Barta bounds for the 5fφ level of NaH¹¹⁺ at R = 2.5

An electron in ℝ³ has H = −½Δ − 11/r_A − 1/r_B in atomic units, with A and B fixed 2.5 apart. With ξ = (r_A+r_B)/2.5 and η = (r_B−r_A)/2.5, 5fφ is ρ³e^(3iφ)f(ξ)g(η), in cylindrical ρ and φ, where f has one node and g has no node. We enclose its energy E without any integral.

Bounds are rounded outwards (lower ones down, upper ones up). Gaps come from the printed bounds.

For E = −(8/25)p², 2r_Ar_B(H−E) acts on fg as the sum of
X = −(ξ²−1)∂² − 8ξ∂ + p²(ξ²−1) − 30ξ and Y = −(1−η²)∂² + 8η∂ + p²(1−η²) − 25η.
X's second eigenvalue α and Y's lowest β grow with p and cancel at 5fφ, so α + β ≥ 0 at some p proves E ≥ −(8/25)p². Barta's inequality, applied between the nodes, keeps them within the ranges of Xf/f and Yg/g for trial functions with the right numbers of nodes. These ratios have poles unless Xf and Yg vanish at the nodes.

From below, take p = 2.905, t = (ξ−1)/(ξ+1) in [0,1), and f = (ξ+1)^(1.17) e^(−2.905ξ)h(t). Then Xf/f has the term (5.81×5.17 − 30)ξ ≥ 0.0377, and the rest is −11.4777 − 4.8789t − [t(1−t)²h″ + (4 − 11.28t − 4.34t²)h′]/h. Put h = (t−0.317)exp(∫v dt) with v ≈ 0.0402, which makes Xf vanish at 0.317. That makes the rest
0.9799 + 0.0479t + 0.0972t² − 0.0016t³,
which runs from 0.9799 at t = 0 to 1.1234 at 1. Adding the ξ term's 0.0377, α ≥ 1.017.
Put g = exp(∫v dη) with v = 3.03. Then Yg/g = 8.4390 − 25η − 8.4390η² − (1−η²)(9.1809) + 8η(3.03)
= −0.7419 − 0.76η + 0.7419η²,
whose turning and end values are 0.7600 at η = −1, −0.9365 at 0.51 and −0.7600 at 1. So β ≥ −0.937, α + β ≥ 0.08, and E ≥ −(8/25)(2.905)² ≥ −2.701. Here and below, coefficients are shown rounded, but each step and value uses the exact ones.

From above, take p = 2.84, and f = (ξ+1)^(1.28) e^(−2.84ξ)h(t). Then Xf/f has the term (5.68×5.28 − 30)ξ ≤ −0.0096, and the rest is −12.390 − 5.478t − [t(1−t)²h″ + (4 − 10.8t − 4.56t²)h′]/h. Put h = (t−0.327)exp(∫v dt) with v ≈ 0.065, which makes Xf vanish at 0.327. That makes the rest
−0.417 − 0.006t + 0.174t² − 0.004t³,
whose turning and end values are −0.417 at t = 0, −0.417 at 0.02 and −0.253 at 1. Adding the ξ term's −0.0096, α ≤ −0.26.
Put g = exp(∫v dη) with v = 3.12. Then Yg/g = 8.066 − 25η − 8.066η² − (1−η²)(9.734) + 8η(3.12)
= −1.669 − 0.04η + 1.669η²,
whose turning and end values are 0.040 at η = −1, −1.669 at 0.01 and −0.040 at 1. So β ≤ 0.04, α + β ≤ −0.22, and E ≤ −(8/25)(2.84)² ≤ −2.58.

At p = 2.905, α's floor 1.017 becomes −4.60 with the node 0.317 at 0.307 and −1.27 with the node 0.317 at 0.327. At p = 2.905, β's floor −0.937 becomes −25.00 without the coefficient 3.03. Without (ξ+1)^(1.17), Xf/f would fall like −6.76ξ and give no bound.

Tuning p, the nodes and the polynomials in the two exponents, of the listed degrees in t and η, gives these bounds on E. It starts from a fit to the finite-difference results below. The slack is how far the floors lie under α and β at the true p.
degrees | lower | upper | gap/(−E) | slack under α, β | time
1, 0 | −5.54 | −1.27 | 159% | 0.002, 24 | 0.1 s
1, 1 | −2.691 | −2.611 | 3.0% | 0.002, 0.04 | 0.1 s
2, 2 | −2.6881 | −2.6838 | 0.16% | 0.0001, 0.008 | 0.1 s
2, 3 | −2.68761 | −2.68687 | 0.028% | 0.0001, 0.0008 | 0.1 s
3, 4 | −2.687554 | −2.687485 | 0.0026% | <10⁻⁶, 0.0002 | 0.2 s
4, 6 | −2.6875404 | −2.6875386 | 6.7×10⁻⁵% | <10⁻⁶, 5×10⁻⁶ | 0.2 s

Finite differences, uncertified, give E ≈ −2.68754 and α = −β ≈ 0.9259, with f vanishing at t ≈ 0.318. At degree 1, the best Yg/g touches its floor at 0.54 (weight 1.00), the weights being the Lagrange multipliers of the search for the highest floor. As a distribution these have ⟨η⟩ = 0.54 and ⟨η²⟩ = 0.29, against the true 0.52 and 0.32.